The ground-state spin of Fe₈ as a triply bridged double cubane

Sites 1, 8 are Fe³⁺ (s = 5/2); sites 2…7 are Fe²⁺ (s = 2). H = Σ J Sᵢ·Sⱼ over 15 bonds (model values, cm⁻¹):
J = 20 on 1–2, 1–3, 1–4, 5–8, 6–8, 7–8
J = 2 on 2–3, 2–4, 3–4, 5–6, 5–7, 6–7
J = −2 on 2–7, 3–6, 4–5
Without diagonalizing, which total spin from 0 to 17 has the least energy E(S)? M is the total Sᶻ.

Bounds are rounded outwards (lower ones down, upper ones up) unless marked “about”. Differences and the percentage come from the printed bounds.

Lieb–Mattis fails on the loop 1–2–3–1, with its 3 antiferromagnetic bonds. A best collinear state turns 2…7 down and frustrates 2–3, 2–4, 3–4, 5–6, 5–7, 6–7, for an energy −672 + 2×48 = −576 and |M| = 7.

S(A) sums the spins on the sites A, and a ⊗ b → c gives the sizes of two spins and of their sum. In a coupled state Sᵢ acts as gᵢS(A) (projection theorem), with g = 1 at first. Joining A to B adds the energy K times the product S(A)·S(B), where K = Σ J gᵢgⱼ over the bonds between them:
  Align S(2,3,4) to 6: g = 1/3, inner bonds 3×2×4 = 24.
  Align S(5,6,7) to 6: g = 1/3, inner bonds 3×2×4 = 24.
  S(5,6,7) with S₈, 6 ⊗ 5/2 → 7/2: product (15.75 − 42 − 8.75)/2 = −17.5, K = 3×20×(1/3) = 20, energy −350; g scales by (42 − 17.5)/15.75 = 14/9 and −5/9.
  S₁ with S(2,3,4), 5/2 ⊗ 6 → 7/2: product (15.75 − 8.75 − 42)/2 = −17.5, K = 3×20×(1/3) = 20, energy −350; g scales by (8.75 − 17.5)/15.75 = −5/9 and 14/9.
  S(1,2,3,4) with S(5,6,7,8), 7/2 ⊗ 7/2 → 7: product (56 − 15.75 − 15.75)/2 = 12.25, K = −3×2×(14/27)×(14/27) = −392/243, energy −4802/243.
So min E ≤ 2×24 − 2×350 − 4802/243 < −671.76, with S = 7. A matrix-product state certifies E(7) ≤ −672.17. Any sector with a lower bound above that is out.

Split H − 90M into solvable pieces, whose minima add up to a lower bound. M′ is a piece's own M:
  −2 S₂·S₇ is least at 2 ⊗ 2 → 4: 2×(−4) = −8; likewise S₃·S₆ and S₄·S₅
  18 S₁·S(2,3,4) − 81M′ is least at 5/2 ⊗ 6 → 7/2: 18×(−17.5) − 81×(7/2) = −598.5; likewise S₈·S(5,6,7)
  S(1,2,3,4)² − 9M′ is least at spin 7/2: 15.75 − 9×(7/2) = −15.75; likewise S(5,6,7,8)²
Bonds in several pieces get their full J: 18 + 2 = 20 on 1–2 (and bonds equivalent by symmetry). The pieces' fields total 81 + 9 = 90 on every site. Subtract the squares' s(s+1) terms, 53.5. The sum is −3×8 − 2×598.5 − 2×15.75 − 53.5 = −1306, so at M = S, E(S) ≥ −1306 + 90S. That reaches −672.17 at S ≈ 7.04, and excludes S ≥ 8.

A moment bound minimizes ⟨H⟩ requiring only ⟨O†O⟩ ≥ 0 for spin polynomials O of a given degree (at degree 3, scalars and vectors on connected sites), and that S² acts as S(S+1) in the moments used. Optimality adds two facts about a sector's lowest state: ⟨[H, Sᵢ·Sⱼ×Sₖ]⟩ = 0, and ⟨[O, [H, O]]⟩ ≥ 0 for O = Σ c Sᵢ·Sⱼ. Certified bounds on E(S) (costs are for S = 7), with a dash where one wasn't run:
S | multiplets | degree 1 (6 moments, <0.1 s) ≥ | degree 2 (59, <0.1 s) ≥ | + optimality (59, 0.2 s) ≥ | + degree 3 (305, 0.5 s) ≥ | trial ≤
0 | 1325 | −761.49 | −627.26 | – | – | –
1 | 3785 | −763.50 | −628.93 | – | – | –
2 | 5720 | −767.50 | −632.25 | – | – | –
3 | 6910 | −773.42 | −637.19 | – | – | –
4 | 7285 | −781.19 | −643.72 | – | – | –
5 | 6925 | −790.71 | −651.77 | – | – | –
6 | 6025 | −801.91 | −661.30 | −661.28 | −661.10 | −661.08
7 | 4831 | −814.70 | −672.22 | −672.21 | −672.18 | −672.17
8 | 3577 | −828.99 | −588.06 | −588.02 | −586.76 | −583.42
The spins not listed are already excluded.

Degree 1 removes none; degree 2 removes S = 0 to 6. The pieces' line gives E(8) ≥ −586. E(7) is enclosed to 0.01 cm⁻¹ (0.0015% of 672.17). So the ground state has S = 7, as the collinear state suggests. The lowest level of another spin lies between −661.1 + 672.17 = 11.07 and −661.08 + 672.18 = 11.1 cm⁻¹ higher. In H − hM, no higher spin crosses before h = −586 + 672.17 = 86.17 cm⁻¹, about 92 T at g = 2 (0.9337 cm⁻¹ per tesla).

Uncertified mean ⟨Sᶻᵢ⟩ at M = S = 7 in the last relaxation (trial state in brackets): −1.99 (−1.99) on {1,8}, 1.83 (1.83) on {2…7}.